Ising model on the fluorite lattice, with J₁, J₂, J₃, J₃′, J₄ and J₅

The infinite fluorite lattice has sites (0,0,0) of type A and (1,1,−1), (1,1,1) of type B, repeated with periods (2,2,0), (2,0,2) and (0,2,2), with metric R² = x² + y² + z². Each site has a spin σ = ±1, and H = Σ J σᵢσⱼ, counting each pair once, with couplings labelled by symmetry class.

class | R² | example | pairs per site
1 | 3 | (0,0,0) to (1,1,1), A–B | 8/3
2 | 4 | (−1,1,1) to (1,1,1), B–B | 2
3 | 8 | (−1,−1,1) to (1,1,1), B–B | 4
3′ | 8 | (0,0,0) to (2,2,0), A–A | 2
4 | 11 | (0,0,0) to (3,1,1), A–B | 8
5 | 12 | (1,−1,−1) to (3,1,1), B–B, no site at its midpoint | 4/3

Bound the ground-state energy per site, E₀, for (J₁, J₂, J₃, J₃′, J₄, J₅) = (8, 1, 3, 1, −1, −4), (4, 1, −1, 2, −1, −2), (5, 3, 5, −4, 1, 3) and (−12, 6, 3, 3, 1, −4).

With spatial averages C = ⟨σᵢσⱼ⟩, the energy per site is E = (8/3)J₁C₁ + 2J₂C₂ + 4J₃C₃ + 2J₃′C₃′ + 8J₄C₄ + (4/3)J₅C₅. An inequality that holds in every state of a small cluster can be averaged over all the cluster's symmetry images. That makes it a linear constraint on these moments in any configuration, periodic or not. Below, a, b, c, … are the values on a cluster's sites, in order, and brackets give the classes of their pairs. Each step adds a constraint that the last optimum violates, and minimizes E again. The steps were picked from a wider search, with the final certificate known.

For (8, 1, 3, 1, −1, −4), E = (64/3)C₁ + 2C₂ + 12C₃ + 2C₃′ − 8C₄ − (16/3)C₅. Term by term, E ≥ −152/3 at the moments (C₁, C₂, C₃, C₃′, C₄, C₅) = (−1, −1, −1, −1, 1, 1).
On the triangle a (1,−1,−1), b (0,0,0), c (3,1,1) [ab in class 1; bc in 4; ac in 5], ⟨(a+b−c)²⟩ = 3 + 2C₁ − 2C₄ − 2C₅ ≥ 1, as the sum is odd, so L₁ = 1 + C₁ − C₄ − C₅ ≥ 0. It was −2 at the last optimum; now linear programming gives E ≥ −40 at (−1, −1, −1, −1, 1, −1).
On the centred tetrahedron a (−1,−1,−1), b (1,1,−1), c (0,0,0), d (1,−1,1), e (−1,1,1) [ac, bc, cd, ce in 1; ab, ad, ae, bd, be, de in 3], ⟨(a+b+c+d+e)²⟩ = 5 + 8C₁ + 12C₃ ≥ 1, so L₂ = 1 + 2C₁ + 3C₃ ≥ 0. It was −4; now E ≥ −24 at (−1, −1, 1/3, −1, 1, −1).
On a (1,1,−1), b (0,0,0), c (2,2,0), d (3,−1,1), e (1,1,1) [ab, ac, be, ce in 1; ae in 2; de in 3; bc in 3′; bd, cd in 4; ad in 5], ⟨(a+b+c−d+e)²⟩ = 5 + 8C₁ + 2C₂ − 2C₃ + 2C₃′ − 4C₄ − 2C₅ ≥ 1, so L₃ = 2 + 4C₁ + C₂ − C₃ + C₃′ − 2C₄ − C₅ ≥ 0. It was −16/3; now E ≥ −144/11 at (−7/11, 1, 1/11, 1, 1, −7/11).
On a (1,−1,−1), b (0,0,0), c (2,2,0), d (1,−1,1), e (3,1,1) [ab, bd, ce in 1; ad in 2; de in 3; bc in 3′; ac, be, cd in 4; ae in 5], ⟨(a+b−c+d−e)²⟩ = 5 + 6C₁ + 2C₂ − 2C₃ − 2C₃′ − 6C₄ − 2C₅ ≥ 1, so L₄ = 2 + 3C₁ + C₂ − C₃ − C₃′ − 3C₄ − C₅ ≥ 0. It was −26/11; now E ≥ −244/19 at (−5/19, 1, −3/19, −7/19, 1, −5/19).
On a (1,−1,−1), b (3,−1,−1), c (0,0,0), d (1,1,1), e (3,1,1) [ac, cd in 1; ab, de in 2; ad, be in 3; bc, ce in 4; ae, bd in 5], ⟨(a−b+c+d−e)²⟩ = 5 + 4C₁ − 4C₂ + 4C₃ − 4C₄ − 4C₅ ≥ 1, so L₅ = 1 + C₁ − C₂ + C₃ − C₄ − C₅ ≥ 0. It was −22/19; now E ≥ −188/15 at (1/5, −7/15, −7/15, −3/5, 1, 1/5).
On a (1,−1,−1), b (1,1,−1), c (4,0,0), d (1,−1,1), e (1,1,1) [ab, ad, be, de in 2; ae, bd in 3; ac, bc, cd, ce in 4], ⟨(a+b−c+d+e)²⟩ = 5 + 8C₂ + 4C₃ − 8C₄ ≥ 1, so L₆ = 1 + 2C₂ + C₃ − 2C₄ ≥ 0. It was −12/5; now E ≥ −37/3 at (−1/4, −1/6, −1/6, 0, 1/4, 1/2).
The certificate is E + 37/3 = (5/2)L₁ + (55/12)L₂ + (13/6)L₃ + (1/6)L₄ + (1/2)L₅ + (1/12)L₆, in which no term is negative. From above, a search of periodic cells suggests σ = +1 only at (0,0,0), (−2,2,0), (1,1,1), (1,3,1), (0,−2,2), (2,0,2), (−1,1,3), (−1,3,3), (3,3,3), (1,1,5), with periods (4,4,0), (4,0,4), (0,4,4) (24-site cell). Per cell 40 of 64, 28 of 48, 56 of 96, 24 of 48, 72 of 192 and 8 of 32 pairs are antiparallel, which matches the optimum, so E₀ = −37/3.
Relative to the ordering energy (a uniformly random configuration’s energy minus this one’s), 37/3, the gap went 311%, 224%, 95%, 6.1%, 4.1%, 1.6%, 0, and dropping one constraint reopens it to 4.5% (L₁), 149% (L₂), 59% (L₃), 2.7% (L₄), 4.1% (L₅) or 1.6% (L₆). As C₂ = −1/6 + (13/12)L₁ + (5/24)L₂ − (1/12)L₃ − (1/12)L₄ − (11/12)L₅ + (1/8)L₆, any configuration within ε of E₀ has −1/6 − (11/6)ε ≤ C₂ ≤ −1/6 + (3/2)ε.

For (4, 1, −1, 2, −1, −2), E = (32/3)C₁ + 2C₂ − 4C₃ + 4C₃′ − 8C₄ − (8/3)C₅. With L₁ to L₆, E ≥ −34/3 at (0, 1, 1, −1, 1, −1).
On (0,0,0), (1,−1,1), (3,1,1) [ab in 1; bc in 3; ac in 4], (a+b−c)² ≥ 1 gives L₇ = 1 + C₁ − C₃ − C₄ ≥ 0. It was −1; now E ≥ −10 at (1/3, 1/3, 1/3, −1, 1, 1/3).
On a (3,−1,−1), b (0,0,0), c (2,2,0), d (1,1,1), e (2,0,2) [bd, cd, de in 1; bc, be, ce in 3′; ab, ac, ae in 4; ad in 5], ⟨(b+c+d+e−a)²⟩ = 5 + 6C₁ + 6C₃′ − 6C₄ − 2C₅ ≥ 1, so L₈ = 2 + 3C₁ + 3C₃′ − 3C₄ − C₅ ≥ 0. It was −10/3; now E ≥ −118/15 at (2/5, −3/5, 1, −2/5, 2/5, 4/5).
On a (1,−1,−1), b (3,−1,−1), c (0,0,0), d (2,2,0), e (1,1,1), f (3,1,1), g (2,0,2) [ac, ce, de, df, eg, fg in 1; ab, ef in 2; ae, bf in 3; cd, cg, dg in 3′; ad, ag, bc, bd, bg, cf in 4; af, be in 5], ⟨(c+d+e+f+g−a−b)²⟩ = 7 + 8C₁ + 4C₂ − 4C₃ + 6C₃′ − 8C₄ − 4C₅ ≥ 1, so L₉ = 3 + 4C₁ + 2C₂ − 2C₃ + 3C₃′ − 4C₄ − 2C₅ ≥ 0. It was −3; now E ≥ −7 at (−1/4, 1/2, 1/2, 0, 1/4, 1/2).
The certificate is E + 7 = (1/24)L₁ + (4/3)L₃ + (1/12)L₄ + 2L₇ + (5/8)L₈ + (7/24)L₉. Take σ = +1 only at (0,0,0), (−2,2,0), (3,1,1), (−2,0,2), (0,2,2), (1,−1,3), with periods (4,4,0), (4,0,4), (0,4,4) (24-site cell). Per cell 40 of 64, 12 of 48, 24 of 96, 24 of 48, 72 of 192 and 8 of 32 pairs are antiparallel, which matches the optimum, so E₀ = −7.
Relative to the ordering energy, 7, the gap went 62%, 43%, 12%, 0, and dropping one constraint reopens it to 29% (L₃), 1.2% (L₄), 24% (L₇), 24% (L₈) or 12% (L₉). Dropping just L₁ costs nothing. The simpler choice of σ = −1 only where x + y − z ≡ 0, 3, 5 mod 8 (6-site cell) has moments (−1/2, 0, 0, 0, 1/2, −1), so the certificate's nonzero terms are L₁ = 1 and L₉ = 1, and it lies (1/24)·1 + (7/24)·1 = 1/3 above the lower bound.

For (5, 3, 5, −4, 1, 3), E = (40/3)C₁ + 6C₂ + 20C₃ − 8C₃′ + 8C₄ + 4C₅. With L₁ to L₉, E ≥ −98/3 at (−1, −1, 1/3, 1, −1, −1).
On (0,0,0), (−1,1,1), (1,1,1) [ab, ac in 1; bc in 2], (a+b+c)² ≥ 1 gives L₁₀ = 1 + 2C₁ + C₂ ≥ 0. It was −2, but (0, −1, −1/3, 1, −1, −1) still reaches −98/3.
On the sites of L₁, (a+b+c)² ≥ 1 gives L₁₁ = 1 + C₁ + C₄ + C₅ ≥ 0. It was −1, but (1, −1, −1, 1, −1, −1) still reaches −98/3.
On (1,1,−1), (1,−1,1), (3,1,1) [all pairs in class 3], (a+b+c)² ≥ 1 gives L₁₂ = 1 + 3C₃ ≥ 0. It was −2; now E ≥ −86/3 at (0, −1, −1/3, 1, −1, 0).
On (0,0,0), (3,1,1), (1,3,1) [bc in 3; ab, ac in 4], (a+b+c)² ≥ 1 gives L₁₃ = 1 + C₃ + 2C₄ ≥ 0. It was −4/3; now E ≥ −145/6 at (−1/8, −3/4, −1/4, 1, −3/8, −1/2).
On (1,−1,1), (−1,1,1), (1,1,1) [ac, bc in 2; ab in 3], (a+b+c)² ≥ 1 gives L₁₄ = 1 + 2C₂ + C₃ ≥ 0. It was −3/4; now E ≥ −22 at (0, −1/3, −1/3, 1, −1/3, −2/3).
On a (1,−1,−1), b (3,1,−1), c (0,0,0), d (3,−1,1), e (1,1,1) [ac, ce in 1; ab, ad, ae, bd, be, de in 3; bc, cd in 4], ⟨(a+b+c+d+e)²⟩ = 5 + 4C₁ + 12C₃ + 4C₄ ≥ 1, so L₁₅ = 1 + C₁ + 3C₃ + C₄ ≥ 0. It was −1/3; now E ≥ −446/21 at (−2/7, −3/7, −1/7, 1, −2/7, −3/7).
On the sites of L₅, ⟨(a+b+c+d+e)²⟩ = 5 + 4C₁ + 4C₂ + 4C₃ + 4C₄ + 4C₅ ≥ 1, so L₁₆ = 1 + C₁ + C₂ + C₃ + C₄ + C₅ ≥ 0. It was −4/7; now E ≥ −398/21 at (−2/7, −3/7, −1/7, 1, −2/7, 1/7).
On a (3,−1,−1), b (1,1,−1), c (3,1,−1), d (0,0,0), e (1,−1,1), f (3,−1,1), g (1,1,1), k (3,1,1) [bd, de, dg in 1; ac, af, bc, bg, ck, ef, eg, fk, gk in 2; ab, ae, ak, be, bk, cf, cg, ek, fg in 3; ad, cd, df, dk in 4; ag, bf, ce in 5], ⟨(a+b+c+2d+e+f+g+k)²⟩ = 11 + 12C₁ + 18C₂ + 18C₃ + 16C₄ + 6C₅ ≥ 1, so L₁₇ = 5 + 6C₁ + 9C₂ + 9C₃ + 8C₄ + 3C₅ ≥ 0. It was −26/7; now E ≥ −53/3 at (−1/4, 1/6, −1/6, 1, −1/4, −1/2).
The certificate is E + 53/3 = (19/6)L₂ + L₁₁ + (3/2)L₁₅ + (3/2)L₁₆ + (1/2)L₁₇ + 8(1 − C₃′). Take σ = +1 only at (1,1,1), (1,1,3), (3,1,3), (1,3,3), (3,3,3), with periods (4,0,0), (0,4,0), (0,0,4) (12-site cell). Per cell 20 of 32, 10 of 24, 28 of 48, 0 of 24, 60 of 96 and 12 of 16 pairs are antiparallel, which matches the optimum, so E₀ = −53/3.
Relative to the ordering energy, 53/3, the gap went 85%, 85%, 85%, 62%, 37%, 25%, 20%, 7.3%, 0, and dropping one constraint reopens it to 9.4% (L₂), 1.9% (L₁₁), 2.5% (L₁₅), 1.9% (L₁₆) or 7.3% (L₁₇). For general couplings the multipliers are (10J₁ + J₂ − 2J₃ − 18J₄ − 2J₅)/6 on L₂, (6J₁ − 3J₂ − 6J₃ + 18J₄ − 2J₅)/3 on L₁₁, (10J₃ + 18J₄ + 2J₅ − 10J₁ − 5J₂)/6 on L₁₅, (J₂ + 6J₃ + 6J₅ − 6J₁ − 18J₄)/2 on L₁₆, (2J₁ + J₂ − 2J₃ + 6J₄ − 2J₅)/6 on L₁₇ and −2J₃′ on (1 − C₃′). Varying J₃ alone, the proof holds for 9/2 ≤ J₃ ≤ 11/2.

For (−12, 6, 3, 3, 1, −4), E = −32C₁ + 12C₂ + 12C₃ + 6C₃′ + 8C₄ − (16/3)C₅. With L₁ to L₁₇, E ≥ −54 at (1, −1/3, −1/3, −1, −1/3, 1).
On the sites of L₁, (b+c−a)² ≥ 1 gives L₁₈ = 1 − C₁ + C₄ − C₅ ≥ 0. It was −4/3; now E ≥ −422/9 at (1, −1/3, −1/3, −1, −1/3, −1/3).
On a (0,0,0), b (−1,−1,1), c (1,−1,1), d (−1,1,1), e (1,1,1) [ab, ac, ad, ae in 1; bc, bd, ce, de in 2; be, cd in 3], ⟨(b+c+d+e−a)²⟩ = 5 − 8C₁ + 8C₂ + 4C₃ ≥ 1, so L₁₉ = 1 − 2C₁ + 2C₂ + C₃ ≥ 0. It was −2; now E ≥ −314/9 at (1, 2/3, −1/3, −1, −1/3, −1/3).
On the sites of L₂, ⟨(a+b−c+d+e)²⟩ = 5 − 8C₁ + 12C₃ ≥ 1, so L₂₀ = 1 − 2C₁ + 3C₃ ≥ 0. It was −2; now E ≥ −286/9 at (1, 1/3, 1/3, −1, −2/3, −2/3).
On a (3,1,−1), b (2,−2,0), c (0,0,0), d (1,−1,1), e (3,1,1) [bd, cd in 1; ae in 2; de in 3; bc in 3′; ab, ac, be, ce in 4; ad in 5], ⟨(a+b+c−d+e)²⟩ = 5 − 4C₁ + 2C₂ − 2C₃ + 2C₃′ + 8C₄ − 2C₅ ≥ 1, so L₂₁ = 2 − 2C₁ + C₂ − C₃ + C₃′ + 4C₄ − C₅ ≥ 0. It was −3; now E ≥ −262/9 at (1, 1/3, 1/3, −1, 1/3, 1/3).
On a (3,−1,−1), b (1,1,−1), c (0,0,0), d (2,2,0), e (1,−1,1), f (1,1,1), g (3,1,1), k (2,0,2) [bc, bd, ce, cf, df, dg, ek, fk, gk in 1; bf, ef, fg in 2; ab, ae, ag, be, bg, eg in 3; cd, ck, dk in 3′; ac, ad, ak, bk, cg, de in 4; af in 5], ⟨(b+e+2f+g−a−c−d−k)²⟩ = 11 − 24C₁ + 12C₂ + 6C₃′ − 4C₅ ≥ 1, so L₂₂ = 5 − 12C₁ + 6C₂ + 3C₃′ − 2C₅ ≥ 0. It was −26/3; now E ≥ −254/15 at (4/5, 1/5, 1/5, 1, −2/5, −1/5).
On a (1,−1,−1), b (0,0,0), c (2,2,0), d (3,1,1), e (2,0,2) [ab, cd, de in 1; bc, be, ce in 3′; ac, ae, bd in 4; ad in 5], ⟨(a−b+c−d+e)²⟩ = 5 − 6C₁ − 2C₃′ + 6C₄ − 2C₅ ≥ 1, so L₂₃ = 2 − 3C₁ − C₃′ + 3C₄ − C₅ ≥ 0. It was −12/5; now E ≥ −50/3 at (1/4, −1/6, −1/6, 0, −1/4, 1/2).
The certificate is E + 50/3 = (5/9)L₁₈ + (7/9)L₁₉ + (13/3)L₂₀ + (16/9)L₂₁ + (13/9)L₂₂ + (1/9)L₂₃. Take σ = −1 only at (1,1,−1), (0,0,0), (2,2,0), (1,1,1), (−1,3,1), (3,3,1), (2,0,2), (0,2,2), (1,1,3), (−1,3,3), with periods (4,4,0), (4,0,4), (0,4,4) (24-site cell). Per cell 24 of 64, 28 of 48, 56 of 96, 24 of 48, 120 of 192 and 8 of 32 pairs are antiparallel, which matches the optimum, so E₀ = −50/3.
Relative to the ordering energy, 50/3, the gap went 224%, 181%, 109%, 91%, 75%, 1.6%, 0, and dropping one constraint reopens it to 1.1% (L₁₈), 1.5% (L₁₉), 35% (L₂₀), 8.0% (L₂₁), 75% (L₂₂) or 1.6% (L₂₃). The simpler choice of σ = −1 only where x + z ≡ 0 mod 4 (6-site cell) has moments (0, −1/3, −1/3, −1/3, 0, 1), so the certificate's nonzero terms are L₂₁ = 2/3 and L₂₃ = 4/3, and it lies (16/9)·(2/3) + (1/9)·(4/3) = 4/3 above the lower bound.

The searches whose results were kept took 0.2 s, with candidate clusters and inequalities already listed.